Pairing of 12 active neutrons in the orbits above ⁹⁰Zr: quasi-spin bounds

Above a frozen core, the model keeps five levels (d5/2, s1/2, d3/2, g7/2, h11/2) at ε = 0, 1.2, 2, 2.2, 2.9 MeV, with room for 3, 1, 2, 4, 6 time-reversed pairs. Of the 12 neutrons, one in d3/2 and one in h11/2 stay unpaired (seniority 2), and their fixed energy 4.9 is left out. With p_j pairs in level j, and S₊ = Σ S_j₊ creating a pair in any state,
H = 2.4 p₂ + 4 p₃ + 4.4 p₄ + 5.8 p₅ − G S₊S₋, G = 0.2 MeV.
Bound the lowest energy E in this sector.

Bounds are rounded outwards (lower ones down, upper ones up), and the terms that go into them to the safe side. Gaps come from the printed numbers, unless stated otherwise.

Blocking leaves Ω = 3, 1, 1, 4, 5 places for 5 pairs. The levels are quasi-spins 3/2, 1/2, 1/2, 2, 5/2, with S_j₊S_j₋ = p_j(Ω_j − p_j + 1). The Fermi sea p = (3, 1, 1, 0, 0) gives E ≤ 6.4 − 0.2·(3·1 + 1·1 + 1·1) = 5.4. The total quasi-spin is ≤ 7, so its Casimir gives S₊S₋ ≤ 5·10 = 50 and E ≥ 6.4 − 0.2·50 = −3.6. The state φ that attains 50 fills each level to 5/14, and has energy (5/14)·53 − 10 ≤ 8.929.

Cauchy–Schwarz. With weights w = 0.29, 0.17, 0.07, 0.25, 0.22 of sum 1, S₊S₋ ≤ Σ S_j₊S_j₋/w_j, so H ≥ Σ f_j(p_j) with convex f_j:
f₁ = −(0.2/0.29) p(4 − p), increments −2.069, −0.690, 0.690
f₂ = 2.4 p − (0.2/0.17) p(2 − p), increments 1.224
f₃ = 4 p − (0.2/0.07) p(2 − p), increments 1.143
f₄ = 4.4 p − (0.2/0.25) p(5 − p), increments 1.200, 2.800, 4.400, 6.000
f₅ = 5.8 p − (0.2/0.22) p(6 − p), increments 1.255, 3.073, 4.891, 6.709, 8.527
The 5 smallest increments end at 1.200 (next: 1.224) and give p = (3, 0, 1, 1, 0), so E ≥ −2.069 + 0 + 1.1428 + 1.2 + 0 ≥ 0.273.

Pair vibrations (RPA). Close the lowest two levels, with four pairs and energy 2.4. Let b = S_j₋/√Ω_j above and S_j₊/√Ω_j below. Then b†b is at most the number of excitations and [b, b†] ≤ 1, so Bogoliubov's sum of squares for true bosons, if stable, still bounds H from below. Give the bosons the coupling 0.11, and bound the other 0.09 of G by the Casimir. The modes solve
3/z + 1/(z − 2.4) + 1/(4 − z) + 4/(4.4 − z) + 5/(5.8 − z) = 1/0.11.
At z = 3.3012 the left side is at most 0.90877 + 1.10964 + 1.43103 + 3.64034 + 2.00097 < 1/0.11, so this chemical potential is stable, and the roots below that are ≤ 0.4062 and 2.7103. Their shifts from the closed levels give the zero-point energy, and the extra pair counts at the chemical potential, so E ≥ 2.4 + 3.3012 − (0.4062 − 0) − (2.7103 − 2.4) − 0.09·50 ≥ 0.484.

Two-level pieces. Write H as a sum of four pieces, each with one step of the spectrum and a share of G, so that E is at least the sum of their minima. With q pairs above level k, a piece is tridiagonal in q, for two quasi-spins that Perron–Frobenius makes maximal.
k | piece | quasi-spins | q | lowest ≥
1 | 2.4 q − 0.072 S₊S₋ | 3/2, 11/2 | 2 to 5 | 2.9211
2 | 1.6 q − 0.078 S₊S₋ | 2, 5 | 1 to 5 | 0.0220
3 | 0.4 q − 0.024 S₊S₋ | 5/2, 9/2 | 0 to 5 | −0.3273
4 | 1.4 q − 0.026 S₊S₋ | 9/2, 5/2 | 0 to 5 | −0.7144
Piece 1 has diagonal (3.144, 4.968, 7.08, 9.48) and off-diagonal −0.072·(9, √128, √105). Shifted by −2.9211, its pivots are 0.223, 0.163, 0.0900, 0.51 > 0.
Piece 2 has diagonal (0.508, 1.328, 2.46, 3.904, 5.66) and off-diagonal −0.078·(√72, 12, √168, √120). Shifted by −0.0220, its pivots are 0.486, 0.405, 0.273, 0.138, 0.36 > 0.
Piece 3 has diagonal (−0.12, −0.008, 0.2, 0.504, 0.904, 1.4) and off-diagonal −0.024·(√45, √128, √189, √192, √125). Shifted by 0.3273, its pivots are 0.207, 0.194, 0.148, 0.0946, 0.0624, 0.57 > 0.
Summing all four, E ≥ 1.901.

Barta. No off-diagonal element of H is positive, so E is at least the least local energy Hψ/ψ of any ψ > 0. With the amplitude Π x_j^p_j on each placement of the 5 pairs, Hψ/ψ = Σ 2ε_j p_j − G[5 + (Σ p_j/x_j)(Σ (Ω_j − p_j) x_j)]. For x = 1, 0.697, 0.313, 0.253, 0.196, the five lowest of the 55 fillings p and the highest are
(0, 0, 0, 4, 1): 23.4 − 0.2·(5 + 20.9124·4.794) ≥ 2.349
(3, 0, 0, 2, 0): 8.8 − 0.2·(5 + 10.9052·2.496) ≥ 2.356
(3, 1, 0, 1, 0): 6.8 − 0.2·(5 + 8.3873·2.052) ≥ 2.357
(3, 1, 1, 0, 0): 6.4 − 0.2·(5 + 7.6297·1.992) ≥ 2.360
(0, 0, 0, 0, 5): 29 − 0.2·(5 + 25.5103·5.022) ≥ 2.377
(1, 1, 0, 0, 3): 19.8 − 0.2·(5 + 17.7409·3.717) ≥ 5.611
So E ≥ 2.349.

The projected BCS state (S₁₊ + 0.47 S₂₊ + 0.21 S₃₊ + 0.18 S₄₊ + 0.11 S₅₊)⁵|blocked⟩/5! has a squared norm of about 0.0970, the t⁵ coefficient of (1 + t)³ (1 + 0.2209 t) (1 + 0.0441 t) (1 + 0.0324 t)⁴ (1 + 0.0121 t)⁵. It has ⟨p⟩ ≈ 2.77, 0.707, 0.271, 0.833, 0.419 and, from unrounded values, Σ 2ε_j⟨p_j⟩ ≤ 8.87872 and ⟨S₊S₋⟩ ≥ 28.52954, so E ≤ 8.87872 − 0.2·28.52954 ≤ 3.1729. Barta's least and greatest local energies Hψ/ψ for a converged ψ > 0 (55 components, 20 ms) give 3.1540 ≤ E ≤ 3.1541, with ⟨p⟩ ≈ 2.77, 0.717, 0.282, 0.811, 0.417. That upper bound is a gain of 2.2459 MeV on the sea, of which this projected state misses 0.84%.

The column G = 0.2 gives the gap from each lower bound above to 3.1541, as a share of that gain. The other two use their own gains, and retuned, unrounded bounds.
method | G = 0.05 | G = 0.2 | G = 0.8 | time
Casimir | 2381% | 301% | 44% | <1 ms
Cauchy–Schwarz | 861% | 128% | 47% | 50 ms
bosons | 14% | 119% | 27% | 0.1 s
two-level pieces | 372% | 56% | 2.3% | 60 ms
Barta | 145% | 36% | 2.1% | 30 ms